One electron in BH₂⁶⁺, with neighbouring nuclei 1.2 bohr apart

Nuclei of charges 5, 1 and 1 are fixed at the corners of an equilateral triangle of side 1.2 bohr. In atomic units and in the continuum, an electron has h = −∇²/2 − Σ Zₖ/rₖ. Bound its lowest level E.

Final and intermediate bounds are rounded outwards (lower ones down, upper ones up), with their coefficients rounded in the safe direction. Gaps come from the printed bounds.

1. The united atom. With kinetic shares 5/7, 1/7, 1/7, h is an average of atoms of charge 7, so E ≥ −7²/2 = −24.5.

2. A ball around each nucleus. For any vector field F, −∇² ≥ div F − F². Take F outward, of size Z(1 − x²) with x = r/a, in disjoint balls of radius a, and zero outside. In a ball that leaves the potential −W, with W ≤ Z²(1 − x²)²/2 + 2Zx/a + Σ Zₖ/(dₖ − ax), summed over the other nuclei at distances dₖ. That sum is convex, so it lies below its chord. The resulting quartic is convex for x ≥ 0.6, and below that x² − x⁴/2 ≥ 0.82x². Outside the balls the attraction is harmonic, so it peaks on a surface, where it's below W. Hence E ≥ −max W.
Nucleus 1, a = 0.84: the chord runs from 2/1.2 ≤ 1.667 to 2/0.36 ≤ 5.556, so
W ≤ 14.167 + 15.80x − 25x² + 25x⁴/2 ≤ max(14.167 + 15.80²/(4·20.5), 17.467) ≤ 17.47.
Nuclei 2 and 3, a = 0.36: the chord runs from 6/1.2 = 5 to 6/0.84 ≤ 7.143, so
W ≤ 5.5 + 7.699x − x² + x⁴/2 ≤ max(5.5 + 0.6·7.699 − 0.36·0.82, 12.699) ≤ 12.70.
So E ≥ −17.47.

3. A trial state. Put e^(−s) at nucleus 1, with s = 5r. Its kinetic energy is (1/2)·5², and its potential is 5·v(s), with v = 1/s − (1/s + 1)e^(−2s).
Charge 5 at the centre: v = 1.
Charge 2 at distance 1.2: s = 6 and v ≥ 0.16665.
So E ≤ (1/2)·5² − 5·(5 + 2·0.16665) ≤ −14.16.

Result: −17.47 ≤ E ≤ −14.16. Relative to the trial state's total binding, 14.16, the gaps are 73.0% (united atom) and 23.4% (balls). The nuclei repel by 11/1.2 ≥ 9.16, so the total is at least −8.31, above the −25/2 of separated nuclei.

Second case. Nuclei of charges 5, 1 and 1 are fixed at the corners of an equilateral triangle of side 1.65 bohr.

1. The united atom. As in the last case.

2. A ball around each nucleus.
Nucleus 1, a = 1.155: the chord runs from 2/1.65 ≤ 1.213 to 2/0.495 ≤ 4.041, so
W ≤ 13.713 + 11.49x − 25x² + 25x⁴/2 ≤ max(13.713 + 11.49²/(4·20.5), 12.703) ≤ 15.33.
Nuclei 2 and 3, a = 0.495: the chord runs from 6/1.65 ≤ 3.637 to 6/1.155 ≤ 5.195, so
W ≤ 4.137 + 5.599x − x² + x⁴/2 ≤ max(4.137 + 0.6·5.599 − 0.36·0.82, 9.236) ≤ 9.24.
So E ≥ −15.33.

3. A trial state. Put e^(−s) at nucleus 1, with s = 5r. Its kinetic energy is (1/2)·5², and its potential is 5·v(s), with v = 1/s − (1/s + 1)e^(−2s).
Charge 5 at the centre: v = 1.
Charge 2 at distance 1.65: s = 8.25 and v ≥ 0.12121.
So E ≤ (1/2)·5² − 5·(5 + 2·0.12121) ≤ −13.71.

Result: −15.33 ≤ E ≤ −13.71. Relative to the trial state's total binding, 13.71, the gaps are 78.7% (united atom) and 11.8% (balls). The nuclei repel by 11/1.65 ≥ 6.66, so the total is at least −8.67, above the −25/2 of separated nuclei.

Third case. Nuclei of charges 5, 1 and 1 are fixed at the corners of an equilateral triangle of side 2 bohr.

1. The united atom. As in the last case.

2. A ball around each nucleus.
Nucleus 1, a = 1.4: the chord runs from 2/2 = 1 to 2/0.6 ≤ 3.334, so
W ≤ 13.5 + 9.477x − 25x² + 25x⁴/2 ≤ max(13.5 + 9.477²/(4·20.5), 10.477) ≤ 14.60.
Nuclei 2 and 3, a = 0.6: the chord runs from 6/2 = 3 to 6/1.4 ≤ 4.286, so
W ≤ 3.5 + 4.620x − x² + x⁴/2 ≤ max(3.5 + 0.6·4.620 − 0.36·0.82, 7.62) = 7.62.
So E ≥ −14.6.

3. A trial state. Put e^(−s) at nucleus 1, with s = 5r. Its kinetic energy is (1/2)·5², and its potential is 5·v(s), with v = 1/s − (1/s + 1)e^(−2s).
Charge 5 at the centre: v = 1.
Charge 2 at distance 2: s = 10 and v ≥ 0.099999.
So E ≤ (1/2)·5² − 5·(5 + 2·0.099999) ≤ −13.49.

Result: −14.6 ≤ E ≤ −13.49. Relative to the trial state's total binding, 13.49, the gaps are 81.6% (united atom) and 8.2% (balls). The nuclei repel by 11/2 = 5.5, so the total is at least −9.1, above the −25/2 of separated nuclei.